Ground-state bootstrap of a loop of three Josephson junctions

Superconducting islands 1 and 2 and the ground, 0, are joined by the junctions 1–0, 1–2 (area 0.5, flux phase π/2) and 2–0 (area 0.75). A junction of the default area, 1, has capacitance C and Josephson energy 1, in units of e²/2C. A further capacitance 0.5C joins each of 1–0 and 2–0. H = 4nᵀc⁻¹n + V, where c is the capacitance matrix in units of C, nⱼ = −i ∂/∂φⱼ counts Cooper pairs, with no cut-off, and
  V = −cos φ₁ − 0.75 cos φ₂ + 0.5 sin(φ₁ − φ₂).
Bound the ground energy E₀ on both sides.

Bounds, including derived ones, are rounded outwards (lower ones down, upper ones up). Gaps and growth factors come from the printed numbers, and keep two significant digits.

Here c = [2, −0.5; −0.5, 1.75], so the charging energy is (28n₁² + 16n₁n₂ + 32n₂²)/13. For an angle θ, write i[H, θ] = 2κm with [θ, m] = i, and V′ = i[m, V]. The stationarity of m sin tθ is the recursion 2κt⟨m cos tθ m⟩ = ⟨V′ sin tθ⟩ − ½κt³⟨cos tθ⟩. For instance, at t = 1:
  θ = φ₁: κ = 28/13, m = (7n₁ + 2n₂)/7, V′ = (14 sin φ₁ + 3 sin φ₂ + 5 cos(φ₁ − φ₂))/14
    ⟨m cos θ m⟩ = (182 − 392⟨cos φ₁⟩ + 65⟨sin φ₂⟩ − 182⟨cos 2φ₁⟩ − 39⟨cos(φ₁ + φ₂)⟩ + 39⟨cos(φ₁ − φ₂)⟩ + 65⟨sin(2φ₁ − φ₂)⟩)/1568
  θ = φ₁ − φ₂: κ = 44/13, m = (5n₁ − 6n₂)/11, V′ = (10 sin φ₁ − 9 sin φ₂ + 11 cos(φ₁ − φ₂))/22
    ⟨m cos θ m⟩ = (117⟨cos φ₁⟩ + 130⟨cos φ₂⟩ − 968⟨cos(φ₁ − φ₂)⟩ − 130⟨cos(2φ₁ − φ₂)⟩ − 117⟨cos(φ₁ − 2φ₂)⟩ + 143⟨sin(2φ₁ − 2φ₂)⟩)/3872
  θ = φ₂: κ = 32/13, m = 0.25n₁ + n₂, V′ = 0.25 sin φ₁ + 0.75 sin φ₂ − 0.375 cos(φ₁ − φ₂)
    ⟨m cos θ m⟩ = (78 − 39⟨sin φ₁⟩ − 256⟨cos φ₂⟩ − 26⟨cos(φ₁ + φ₂)⟩ + 26⟨cos(φ₁ − φ₂)⟩ − 78⟨cos 2φ₂⟩ + 39⟨sin(φ₁ − 2φ₂)⟩)/1024

For a real periodic F, H is the local energy ε = (H exp F)/exp F plus a positive form in the operators ∂ⱼ − ∂ⱼF. Take
  F = 0.31 cos φ₁ + 0.23 cos φ₂ − 0.12 sin(φ₁ − φ₂)
  ∂₁F = −0.31 sin φ₁ − 0.12 cos(φ₁ − φ₂)
  ∂₂F = −0.23 sin φ₂ + 0.12 cos(φ₁ − φ₂)
  ε = (−12543 − 21600 cos φ₁ + 3312 sin φ₁ − 11950 cos φ₂ − 3720 sin φ₂ + 6727 cos 2φ₁ + 2852 cos(φ₁ + φ₂) − 2852 cos(φ₁ − φ₂) + 6100 sin(φ₁ − φ₂) + 4232 cos 2φ₂ − 3720 sin(2φ₁ − φ₂) − 3312 sin(φ₁ − 2φ₂) − 1584 cos(2φ₁ − 2φ₂))/65000
A sum of squares proves ε ≥ −0.65, so E₀ ≥ −0.65. With more harmonics,
  F = 0.4 cos φ₁ + 0.27 cos φ₂ + 0.01 sin φ₂ − 0.02 cos 2φ₁ − 0.12 sin(φ₁ − φ₂) − 0.01 cos 2φ₂
  ε = (−9384 − 3452 cos φ₁ + 1944 sin φ₁ − 2343 cos φ₂ − 1616 sin φ₂ + 2160 cos(φ₁ + φ₂) + 176 sin(φ₁ + φ₂) − 2160 cos(φ₁ − φ₂) + 3130 sin(φ₁ − φ₂) − 288 cos 2φ₂ + 216 sin 2φ₂ − 1120 cos 3φ₁ − 216 cos(2φ₁ + φ₂) − 8 sin(2φ₁ + φ₂) + 216 cos(2φ₁ − φ₂) − 2408 sin(2φ₁ − φ₂) − 160 cos(φ₁ + 2φ₂) + 88 cos(φ₁ − 2φ₂) − 1944 sin(φ₁ − 2φ₂) − 432 cos 3φ₂ − 16 sin 3φ₂ + 56 cos 4φ₁ + 240 sin(3φ₁ − φ₂) + 16 cos(2φ₁ + 2φ₂) − 808 cos(2φ₁ − 2φ₂) + 144 sin(φ₁ − 3φ₂) + 16 cos 4φ₂)/32500
Now ε ≥ −0.56, so E₀ ≥ −0.56.

At level L, an operator O combines products of up to L of V's exponentials, and of up to L − 1 with one nⱼ. Every state has ⟨O†O⟩ ≥ 0, and the ground state is stationary and has ⟨O†[H, O]⟩ ≥ 0 too. The least and greatest ⟨H⟩ that they allow bound E₀, by exactly checked semidefinite duals. The gap is from the lower bound to the best trial energy, relative to the energy gained from V, −E₀ ≈ 0.364.

L | operators | lower, from ⟨O†O⟩ alone | lower | upper | gap | seconds
1 | 9 | −0.562 | −0.422 | none | 0.16 | 0.04
2 | 33 | −0.3723 | −0.36445 | 0.419 | 3.3×10⁻⁴ | 1

Trial states give E₀ ≤ −0.335 (a product state) and E₀ ≤ −0.36433 (all |nⱼ| ≤ 15). The bootstrap's upper bound can't pass about 0.050, the ground energy with n shifted by (0.5, 0.5), whose commutators are the same. With constraints left out at level 2:

restriction | lower | distance from the best trial energy grows by
no exponential multiplies an nⱼ | −0.3728 | ×71
only multiples of one term's angle | −0.36499 | ×5.5
no product of two exponentials | −0.378 | ×110
no new operator uses φ₁ − φ₂ | −0.3690 | ×39
no new operator uses φ₂ | −0.376 | ×97

The constraints bound other means too. The last two columns are uncertified.

mean of | certified at level 2, with ⟨H⟩ ≤ the trial energy | an optimum of ⟨O†O⟩ ≥ 0 at level 1 | product state
cos φ₁ | [0.3978, 0.4056] | 0.50 | 0.41
sin(φ₁ − φ₂) | [−0.1579, −0.1551] | −0.24 | −0.047
cos φ₂ | [0.2850, 0.2911] | 0.40 | 0.29
n₁² | [0.0963, 0.1002] | 0.10 | 0.091
n₁n₂ | [−0.01277, −0.01228] | −0.016 | 0 within 10⁻⁴
cos(φ₁ − φ₂) | [0.1262, 0.1316] | 0.24 | 0.11
n₂² | [0.0540, 0.0562] | 0.066 | 0.047

With a flux phase of 0 on junction 1–2 instead, level 2 and a trial state put E₀ in [−0.42652, −0.42631], lower by at least 0.0618. With a flux phase of π on junction 1–2 instead, level 2 and a trial state put E₀ in [−0.29749, −0.29742], higher by at least 0.0668. Second-order perturbation theory gives −0.3833, which is provably too low.